Bounds on the lowest ²A₁ level of three electrons on charges 3/2, 1/2, 1/2 and 1/2 (regular tetrahedron, R = 2.5 bohr)

Three electrons move in the continuum around fixed point charges: X(1), X(2), X(3) and X(4) form a regular tetrahedron of edge R, where R = 2.5. In atomic units Ĥ = h₁ + h₂ + h₃ + 1/r₁₂ + 1/r₁₃ + 1/r₂₃, with h = −∇²/2 − (3/2)/r_X(1) − (1/2)/r_X(2) − (1/2)/r_X(3) − (1/2)/r_X(4). Energies omit the Coulomb energy among the centres, 3·(1/4)/2.5 + 3·(3/4)/2.5 = 1.2. The point group is C3v, with X(1) at (0, 0, 1.02), X(2) at (1.44, 0, −1.02), X(3) at (−0.72, 1.25, −1.02) and X(4) at (−0.72, −1.25, −1.02). In the sector ²A₁ (totally symmetric), the levels are E₀ ≤ E₁ ≤ …, with each multiplet counted once. Enclose E₀.

Bounds are rounded outwards (lower ones and ρ down, upper ones up). Percentage gaps come from the printed numbers.

The states of h below −0.23 are counted by the eigenvalues above 1 of its Birman–Schwinger kernel. Expanding that in 1540 Sturmians, with a bound on the rest, shows that eigenvalue number 30 is at most 0.954, so there are only 29: 10×a₁ + 9×e + a₂. Gaussian orbitals |i⟩ approximate those, and 3×a₁ + 3×e more allow for correlation. Bounds on their residuals prove h ≥ Σ eᵢ|i⟩⟨i| − 0.23(1 − P), where P projects on all 38. These are the main ones used below, with their radius about the centre of charge, their mean inverse distance from each kind of centre (which shows where they sit) and their e:

orbital | √⟨r²⟩ | ⟨1/r_X(1)⟩ | ⟨1/r_X(2)⟩ | e
1a₁ | 1.44 | 1.46 | 0.43 | −1.7428
2a₁ | 2.17 | 0.57 | 0.57 | −1.0413
1e | 2.55 | 0.45 | 0.46 | −0.8415
3a₁ | 3.67 | 0.45 | 0.27 | −0.6465
4a₁ | 3.9 | 0.34 | 0.33 | −0.5154
5a₁ | 4.8 | 0.28 | 0.26 | −0.4554
1a₂ | 6.5 | 0.18 | 0.18 | −0.2758

Without repulsion a configuration has its bare energy, the sum of its e. Bazley's projection restores part of the repulsion: by Cauchy–Schwarz, 1/r₁₂ is at least the operator that is (Q r₁₂ Q)⁻¹ on a set Q of orbital pairs and 0 elsewhere. One use of it is to split Ĥ into pairs, as half the sum of hᵢ + hⱼ + 2/rᵢⱼ. Each term is then above −2.070 (³A₁) as a triplet and −2.229 (¹A₁) as a singlet. That gives (3/4)(−2.070 − 2.229) ≥ −3.225 for doublets, which have on average 3/2 pairs of each kind. With the three projected repulsions kept together, a state with an electron outside P is only known to lie above the other two electrons' bound plus that electron's −0.23. That is a ceiling on the bounds, at −2.759 − 0.23 = −2.989 for doublets. With all pairs in Q, the sectors with the lowest bounds are:

sector | lowest configuration | bare | configurations | E₀ ≥
²A₁ | (1a₁)² 2a₁ | −1.7428 − 1.7428 − 1.0413 = −4.5269 | 3329 | −3.039
²E | (1a₁)² 1e | −1.7428 − 1.7428 − 0.8415 = −4.3271 | 6096 | ceiling
²A₂ | (1a₁)² 1a₂ | −1.7428 − 1.7428 − 0.2758 = −3.7614 | 2757 | ceiling

The next bare energies in ²A₁ are (1a₁)² 3a₁ at −4.1321, (1a₁)² 4a₁ at −4.0010 and (1a₁)² 5a₁ at −3.9410. With Q limited to pairs of the lowest orbitals (45 s in all), the ceiling and the first two levels' bounds are:

orbitals | ²A₁ ceiling | E₀ ≥ | E₁ ≥
2 | −3.044 | −3.460 | −3.426
4 | −3.040 | −3.457 | −3.325
5 | −3.030 | −3.316 | −3.256
8 | −3.028 | −3.254 | −3.139
13 | −3.026 | −3.136 | −3.088
19 | −3.023 | −3.085 | −3.075
29 | −3.021 | −3.083 | ceiling
33 | −3.007 | −3.066 | ceiling
38 | −2.989 | −3.039 | ceiling

For a normalized ψ of K symmetrized correlated Gaussians, λ = ⟨Ĥ⟩ is an upper bound and r = (Ĥ − λ)ψ is the residual. If λ < ρ ≤ E₁, then (Ĥ − E₀)(Ĥ − ρ) ≥ 0, which gives Temple's E₀ ≥ λ − ‖r‖²/(ρ − λ). Even with half its kinetic energy, h is certified to stay above −3.1. So with T the electrons' kinetic energy and any s > 0, Ĥ + c ≥ (T + s)/2 for c = 9.3 + s/2. Dividing the product by Ĥ + c discounts the residual's short wavelengths, and gives the weighted bound E₀ ≥ λ − μ(ρ + c)/(ρ − λ) for a certified μ ≥ 2⟨r|(T + s)⁻¹|r⟩. Both norms are rounded up far enough to cover the rounding of λ.

²A₁ has ρ = −2.989, s = 2 and c = 10.3:

K | λ | ‖r‖² | μ | Temple's bound | weighted bound | seconds
2 | −2.905 | 2.04 | 0.123 | no bound | no bound | 0.4
4 | −2.945 | 1.52 | 0.0702 | no bound | no bound | 0.8
8 | −2.968 | 1.20 | 0.0378 | no bound | no bound | 2.2
16 | −2.986 | 0.909 | 0.0174 | no bound | no bound | 5.0
32 | −2.992 | 0.513 | 0.00576 | −174.0 | −17.030 | 18
64 | −2.995 | 0.270 | 0.00151 | −48.0 | −4.835 | 64
128 | −2.995 | 0.141 | 0.000376 | −26.5 | −3.454 | 250

In the last row ρ − λ = 0.006, so the weighted bound subtracts 0.000376·7.311/0.006 ≤ 0.459.

Here are the lower bounds together. In brackets is each one's gap to the best upper bound, relative to the ionization energy (the ion's ground energy, from a separate trial function, less this level's upper bound: −2.727 + 2.995 = 0.268 for ²A₁).

method | ²A₁
bare | −4.5269 (572%)
pairs | −3.225 (86%)
Bazley, 38 orbitals | −3.039 (16%)
Temple | −26.5 (8771%)
weighted | −3.454 (171%)
E₀ ∈ | [−3.039, −2.995]

The lowest doublet is ²A₁, as the same methods give at least −2.989 in every other sector. The last trial functions have these means, which are not bounds (Σ runs over the electrons or their pairs, and equivalent centres are averaged):

state | kinetic energy | r₁₂ | Σ1/rᵢⱼ | Σ1/r_X(1) | Σ1/r_X(2)
²A₁ | 1.800 | 3.23 | 1.261 | 2.719 | 1.319